Vibrational levels v = 0 to 5 of ⁴¹K¹⁹⁷Au

The ¹Σ⁺ state of ⁴¹K¹⁹⁷Au, not rotating, is modelled in cm⁻¹ on the whole line by

H = −0.4971 d²/dx² + V, V = 13130y² + 300y³ + 600y⁴ − 300y⁵, y = 1 − e⁻ˣ < 1.

Here x = 1(r − 2.936) for a bond length r in Å, and the reduced mass 33.91 u gives the kinetic coefficient K = 0.4971. V was fitted to CCSD(T)/def2-TZVPP energies from 2.65 to 3.38 Å (rms error 0.6 cm⁻¹ about its unrounded minimum) and made to keep a single well outside that range; the rounded numbers define H.

Enclose the eigenvalues E₀ < … < E₅. Could a single Morse curve have these 6 levels? All claims are about this model, not about experiment.

Bounds, including derived ones and any figure marked "at least", are rounded outwards (lower ones down, upper ones up). Unless stated otherwise, widths and differences come from the printed numbers.

A lower bound on E₅ from a trial function needs one on E₆ first. The Morse curve M = 13160(y + 0.0005)² − 2 lies under V, since V − M ≈ 1.997 − 13.16y − 30y² + 300y³ + 600y⁴ − 300y⁵ is never negative for y ≤ 1 (Sturm's theorem). Its levels, 161.8441(v + ½) − 0.4971(v + ½)² − 2, are lower bounds by the min–max principle: E₀ ≥ 78.7, E₁ ≥ 239.6, E₂ ≥ 399.5, E₃ ≥ 558.3, E₄ ≥ 716.2, E₅ ≥ 873.1 and E₆ ≥ 1028.9.

As trial functions take φ_v = exp(−(162.37 − v)x − 162.8e⁻ˣ) L_v^(324.74 − 2v)(325.6e⁻ˣ), with L a Laguerre polynomial. They are the eigenfunctions of a Morse curve close to 13175(y + 0.00043)², and their mean energies ε and variances σ² are rational. Kato's inequalities, ε − σ²/(β − ε) ≤ E_v ≤ ε + σ²/(ε − α) for E_(v−1) ≤ α < ε < β ≤ E_(v+1), pass each level's best bound so far to its neighbour. Going down, the first step is 875.14040 − 1.191/(1028.9 − 875.14040) for E₅. Going up from E₀ ≤ 80.6864, the first step is 241.36998 + 0.5631/160.68358 for E₁.

v | ε | σ² | lower | upper
0 | 80.68636 | 0.2674 | 80.6846 | 80.6864
1 | 241.36998 | 0.5631 | 241.3664 | 241.3735
2 | 401.15881 | 0.5449 | 401.1553 | 401.1623
3 | 560.05123 | 0.4648 | 560.0482 | 560.0542
4 | 718.04563 | 0.5878 | 718.0418 | 718.0494
5 | 875.14040 | 1.191 | 875.1326 | 875.1480

Lehmann's method uses all functions at once: if (H − λ)(H − 1028.9) is negative on a j-dimensional space, at least j levels lie between λ and 1028.9, and as at most 6 lie below that, E_(6−j) > λ. Take exp(−(157.37 + k)x − 162.8e⁻ˣ) for k = 0, …, N − 1, which span φ₀ to φ₅ at N = 6. With Ritz values from above, the widths, in parts per million of the fundamental (160.7 cm⁻¹), are as follows. The first row is the table above, and the others are taken before rounding. Only the first row's time includes optimizing the exponents.

functions | E₀ | E₁ | E₂ | E₃ | E₄ | E₅ | time
one each | 11 | 44 | 44 | 37 | 47 | 96 | 500 ms
N = 6 | <0.001 | 0.0012 | 0.043 | 3.9 | 9.2 | 40 | 8 ms
N = 10 | <0.001 | <0.001 | <0.001 | <0.001 | <0.001 | 0.084 | 10 ms
N = 14 | <0.001 | <0.001 | <0.001 | <0.001 | <0.001 | <0.001 | 20 ms

For v = 2 and 3, ε is provably below E_v (by up to 0.00037), so the mean alone would have been a false upper bound. The best of these enclosures for ⁴¹K¹⁹⁷Au, rounded outwards, are:

v | E_v | E_v − 2E_(v−1) + E_(v−2)
0 | [80.68480, 80.68481] | –
1 | [241.36976, 241.36977] | –
2 | [401.15918, 401.15919] | [−0.89556, −0.89552]
3 | [560.05139, 560.05140] | [−0.89723, −0.89719]
4 | [718.04471, 718.04472] | [−0.89891, −0.89887]
5 | [875.13749, 875.13750] | [−0.90056, −0.90052]

A Morse spectrum has equal second differences, so these levels are not one. Extrapolating it from the lowest three gives 10E₂ − 15E₁ + 6E₀ for v = 5. That lies in [875.15405, 875.15436], and is too high by at least 0.016 cm⁻¹.

Gaps and ratios use the printed bounds unless stated. Intermediate decimals and uncertified values are each rounded from full precision.